3-state Potts model on the fluorite lattice, with J₁, J₂ and J₃′

The infinite fluorite lattice has sites (0,0,0) of type A and (1,1,−1), (1,1,1) of type B, repeated with periods (2,2,0), (2,0,2) and (0,2,2), with metric R² = x² + y² + z². Each site has one of 3 colours s, and H = Σ J δ(sᵢ, sⱼ), counting each pair once, with couplings labelled by symmetry class.

class | R² | example | pairs per site
1 | 3 | (0,0,0) to (1,1,1), A–B | 8/3
2 | 4 | (−1,1,1) to (1,1,1), B–B | 2
3′ | 8 | (0,0,0) to (2,2,0), A–A | 2

Bound the ground-state energy per site, E₀, for (J₁, J₂, J₃′) = (−3, 2, 1), (10, 2, 3) and (−6, 3, 5).

With spatial averages P = ⟨δ(sᵢ, sⱼ)⟩, the energy per site is E = (8/3)J₁P₁ + 2J₂P₂ + 2J₃′P₃′. An inequality that holds in every state of a small cluster can be averaged over all the cluster's symmetry images. That makes it a linear constraint on these moments in any configuration, periodic or not. Below, a, b, c, … are the values on a cluster's sites, in order, and brackets give the classes of their pairs. Each step adds a constraint that the last optimum violates, and minimizes E again. The steps were picked from a wider search, with the final certificate known.

For (−3, 2, 1), E = −8P₁ + 4P₂ + 2P₃′. Term by term, E ≥ −8 at the moments (P₁, P₂, P₃′) = (1, 0, 0).
On the triangle a (0,0,0), b (−1,1,1), c (1,1,1) [ab, ac in class 1; bc in 2], weights −1, 1, 1 give ⟨Σ N²⟩ = 3 − 4P₁ + 2P₂ ≥ 1, or L₁ = 1 − 2P₁ + P₂ ≥ 0. Here N is the total weight of the sites of one colour, and 3 integers with a given sum have the least Σ N² when as equal as possible. It was −1 at the last optimum; now linear programming gives E ≥ −4 at (1, 1, 0).
On the triangle a (0,0,0), b (2,2,0), c (1,1,1) [ac, bc in 1; ab in 3′], weights 1, 1, −1 give ⟨Σ N²⟩ = 3 − 4P₁ + 2P₃′ ≥ 1, or L₂ = 1 − 2P₁ + P₃′ ≥ 0. It was −1, but (1/2, 0, 0) still reaches −4.
On the regular tetrahedron a (0,0,0), b (2,2,0), c (2,0,2), d (0,2,2) [all pairs in class 3′], unit weights give ⟨Σ N²⟩ = 4 + 12P₃′ ≥ 4+1+1, or L₃ = −1 + 6P₃′ ≥ 0. It was −1; now E ≥ −11/3 at (7/12, 1/6, 1/6).
On the centred tetrahedron a (0,0,0), b (2,2,0), c (1,1,1), d (2,0,2), e (0,2,2) [ac, bc, cd, ce in 1; ab, ad, ae, bd, be, de in 3′], weights 1, 1, −2, 1, 1 give ⟨Σ N²⟩ = 8 − 16P₁ + 12P₃′ ≥ 1+1, or L₄ = 3 − 8P₁ + 6P₃′ ≥ 0. It was −2/3, but (1/2, 0, 1/6) still reaches −11/3.
On a (0,0,0), b (2,2,0), c (1,−1,1), d (1,1,1), e (2,0,2), with [ab] for δ(a, b), add these lines, whose means follow the arrows:
  −([ac] + [ce]) − 2([ad] + [bd] + [de]) → −8P₁
  2[cd] → 2P₂
  2([ab] + [be]) + [ae] → 5P₃′
Over 3⁵ states the least sum is −3, so L₅ = 3 − 8P₁ + 2P₂ + 5P₃′ ≥ 0. It was −1/6; now E ≥ −18/5 at (1/2, 0, 1/5).
On a (1,1,−1), b (0,0,0), c (2,2,0), d (1,−1,1), e (1,1,1), f (3,1,1), g (2,0,2), add:
  −([ab] + [ac] + [bd] + [cf] + [dg] + [fg]) − 2([be] + [ce] + [eg]) → −12P₁
  2([ae] + [de] + [ef]) → 6P₂
  [bc] + [bg] + [cg] → 3P₃′
Over 3⁷ states the least sum is −5, so L₆ = 5 − 12P₁ + 6P₂ + 3P₃′ ≥ 0. It was −2/5; now E ≥ −10/3 at (5/8, 1/4, 1/3).
The certificate is E + 10/3 = (2/3)L₆, in which no term is negative. From above, a search of periodic cells suggests colour 1 at (0,0,0), (1,3,1), (1,1,3); otherwise colour 2, with periods (2,0,2), (2,0,−2), (0,4,0) (6-site cell). Per cell 8 of 16, 0 of 12 and 4 of 12 pairs are alike, and the moments are (1/2, 0, 1/3), so E₀ = −10/3.
Relative to the ordering energy (a uniformly random configuration’s energy minus this one’s), −2/3 + 10/3 = 8/3, the gap went 175%, 25%, 25%, 13%, 13%, 10%, 0, and dropping one constraint reopens it to 10% (L₆). The simpler choice of colour 1 where x + y + z ≡ 3 mod 4; otherwise colour 2 (3-site cell) has moments (1/2, 0, 1), so the certificate's nonzero term is L₆ = 2, and it lies (2/3)·2 = 4/3 above the lower bound.

For (10, 2, 3), E = (80/3)P₁ + 4P₂ + 6P₃′. With L₁ to L₆, E ≥ 1 at (0, 0, 1/6).
On the rhombus a (1,1,−1), b (0,0,0), c (2,2,0), d (1,1,1) [ab, ac, bd, cd in 1; ad in 2; bc in 3′], unit weights give ⟨Σ N²⟩ = 4 + 8P₁ + 2P₂ + 2P₃′ ≥ 4+1+1, or L₇ = −1 + 4P₁ + P₂ + P₃′ ≥ 0. It was −5/6; now E ≥ 13/3 at (0, 5/6, 1/6).
On the tetrahedron a (0,0,0), b (2,2,0), c (1,1,1), d (2,0,2) [ac, bc, cd in 1; ab, ad, bd in 3′], unit weights give ⟨Σ N²⟩ = 4 + 6P₁ + 6P₃′ ≥ 4+1+1, or L₈ = −1 + 3P₁ + 3P₃′ ≥ 0. It was −1/2; now E ≥ 14/3 at (0, 2/3, 1/3).
The certificate is E − 14/3 = 4L₇ + (2/3)L₈ + (26/3)P₁. Take colour 1 where z ≡ 0 mod 3; colour 2 for 2; otherwise colour 3 (9-site cell). Per cell 0 of 24, 12 of 18 and 6 of 18 pairs are alike, which matches the optimum, so E₀ = 14/3.
Relative to the ordering energy, 110/9 − 14/3 = 68/9, the gap went 49%, 4.4%, 0, and dropping one constraint reopens it to 35% (L₇) or 4.4% (L₈). For general couplings the multipliers are 2J₂ on L₇, (2J₃′ − 2J₂)/3 on L₈ and (8J₁ − 18J₂ − 6J₃′)/3 on P₁. Varying J₂ alone, the proof holds for 0 ≤ J₂ ≤ 3. Below 0 the structure is beaten by colour 1 where y ≡ 0 mod 4; colour 2 for 2; otherwise colour 3 (6-site cell), with moments (0, 1, 1/3). Above 3 it is beaten by colour 1 where x + y + z ≡ 0 mod 4; colour 2 for 1; otherwise colour 3 (3-site cell), with moments (0, 0, 1).

For (−6, 3, 5), E = −16P₁ + 6P₂ + 10P₃′. With L₁ to L₈, E ≥ −35/6 at (1/2, 1/12, 1/6).
On the tetrahedron a (3,1,−1), b (2,−2,0), c (0,0,0), d (3,1,1) [ad in 2; bc in 3′; ab, ac, bd, cd in a further class 4, with R² = 11], unit weights give ⟨Σ N²⟩ = 4 + 2P₂ + 2P₃′ + 8P₄ ≥ 4+1+1, or −1 + P₂ + P₃′ + 4P₄ ≥ 0. On a (0,0,0), b (2,2,0), c (−1,1,1), d (1,1,1), e (2,0,2), f (0,2,2) [ac, ad, bd, cf, de, df in 1; cd in 2; ab, ae, af, be, bf, ef in 3′; bc, ce in 4], weights 1, 1, −1, −1, 1, 1 give ⟨Σ N²⟩ = 6 − 12P₁ + 2P₂ + 12P₃′ − 4P₄ ≥ 1+1, or 2 − 6P₁ + P₂ + 6P₃′ − 2P₄ ≥ 0. Adding these two with weights 1 and 2 cancels P₄ and leaves L₉ = 3 − 12P₁ + 3P₂ + 13P₃′ ≥ 0. It was −7/12; now E ≥ −11/2 at (9/16, 1/6, 1/4).
On a (2,0,−2), b (1,−1,−1), c (1,1,−1), d (2,−2,0), e (0,0,0), f (4,0,0), g (2,2,0), k (1,−1,1), l (3,−1,1), m (1,1,1), o (3,1,1), p (2,0,2), add:
  −([ab] + [ac] + [bd] + [be] + [ce] + [cg] + [dk] + [dl] + [ek] + [em] + [fl] + [fo] + [gm] + [go] + [kp] + [lp] + [mp] + [op]) → −18P₁
  [bc] + [bk] + [cm] + [kl] + [km] + [lo] + [mo] → 7P₂
  [ad] + [ae] + [ag] + [de] + [df] + [dp] + [eg] + [ep] + [fg] + [fp] + [gp] → 11P₃′
Over 3¹² states the least sum is −6, so L₁₀ = 6 − 18P₁ + 7P₂ + 11P₃′ ≥ 0. It was −5/24; now E ≥ −378/71 at (39/71, 27/142, 33/142).
On the sites of L₁₀, add:
  −2([ab] + [ac] + [bd] + [cg] + [dk] + [dl] + [fl] + [fo] + [gm] + [go]) − 3([be] + [ce] + [lp] + [op]) − 4([ek] + [em] + [kp] + [mp]) → −48P₁
  4[km] + 2([bk] + [cm] + [kl] + [mo]) + [bc] + [lo] → 14P₂
  2([ad] + [ae] + [ag] + [de] + [df] + [dp] + [eg] + [ep] + [fg] + [fp] + [gp]) → 22P₃′
Over 3¹² states the least sum is −18, so L₁₁ = 9 − 24P₁ + 7P₂ + 11P₃′ ≥ 0. It was −21/71; now E ≥ −154/29 at (1/2, 3/29, 6/29).
The certificate is E + 154/29 = (2/29)L₉ + (68/87)L₁₀ + (4/87)L₁₁. Take colour 1 at (1,1,−5), (0,0,−4), (2,2,−4), (1,−1,−3), (−1,1,−3), (3,1,−3), (1,3,−3), (1,1,−1), (0,0,0), (2,2,0), (1,1,1), (3,3,1), (3,1,3), (1,3,3), (2,2,4), (0,4,4), (3,1,5), (1,1,7), (−1,3,7), (3,3,7), (0,0,8), (2,2,8); colour 2 at (3,3,−3), (0,−2,−2), (−2,0,−2), (3,3,−1), (1,5,−1), (1,−1,1), (−1,1,1), (3,1,1), (1,3,1), (0,−2,2), (−2,0,2), (2,0,2), (0,2,2), (1,1,3), (−1,3,3), (3,3,3), (1,5,3), (−1,1,5), (1,3,5), (−2,0,6), (0,2,6), (−1,1,7), (1,3,7), (1,1,9); otherwise colour 3, with periods (4,4,0), (4,−4,0), (4,0,12) (72-site cell). Per cell 100 of 192, 18 of 144 and 40 of 144 pairs are alike, and the moments are (25/48, 1/8, 5/18), so −154/29 ≤ E₀ ≤ −173/36. The gap, (2/29)·(53/72) + (68/87)·(5/9) + (4/87)·(31/72) = 527/1044, comes from L₉ = 53/72, L₁₀ = 5/9 and L₁₁ = 31/72. The search did not close it.
Relative to the ordering energy, 173/36, the gap went 21%, 14%, 11%, 11%, and dropping one constraint widens it to 14% (L₁₀). Dropping another loses only 0.48% (L₉) or 0.28% (L₁₁) of that energy. The simpler choice of colour 1 at (1,1,−1), (0,0,0), (2,2,0), (1,1,1), (3,3,1), (−1,3,3); colour 2 at (−2,2,0), (0,4,0), (1,−1,1), (−1,1,1), (3,1,1), (1,3,1), (1,7,1), (0,2,2), (1,1,3); otherwise colour 3, with periods (2,−4,2), (4,4,0), (0,4,4) (24-site cell) has moments (15/32, 1/24, 1/4), so the certificate's nonzero terms are L₉ = 3/4, L₁₀ = 29/48 and L₁₁ = 19/24, and it lies (2/29)·(3/4) + (68/87)·(29/48) + (4/87)·(19/24) = 65/116 above the lower bound.

The searches whose results were kept took 2 s.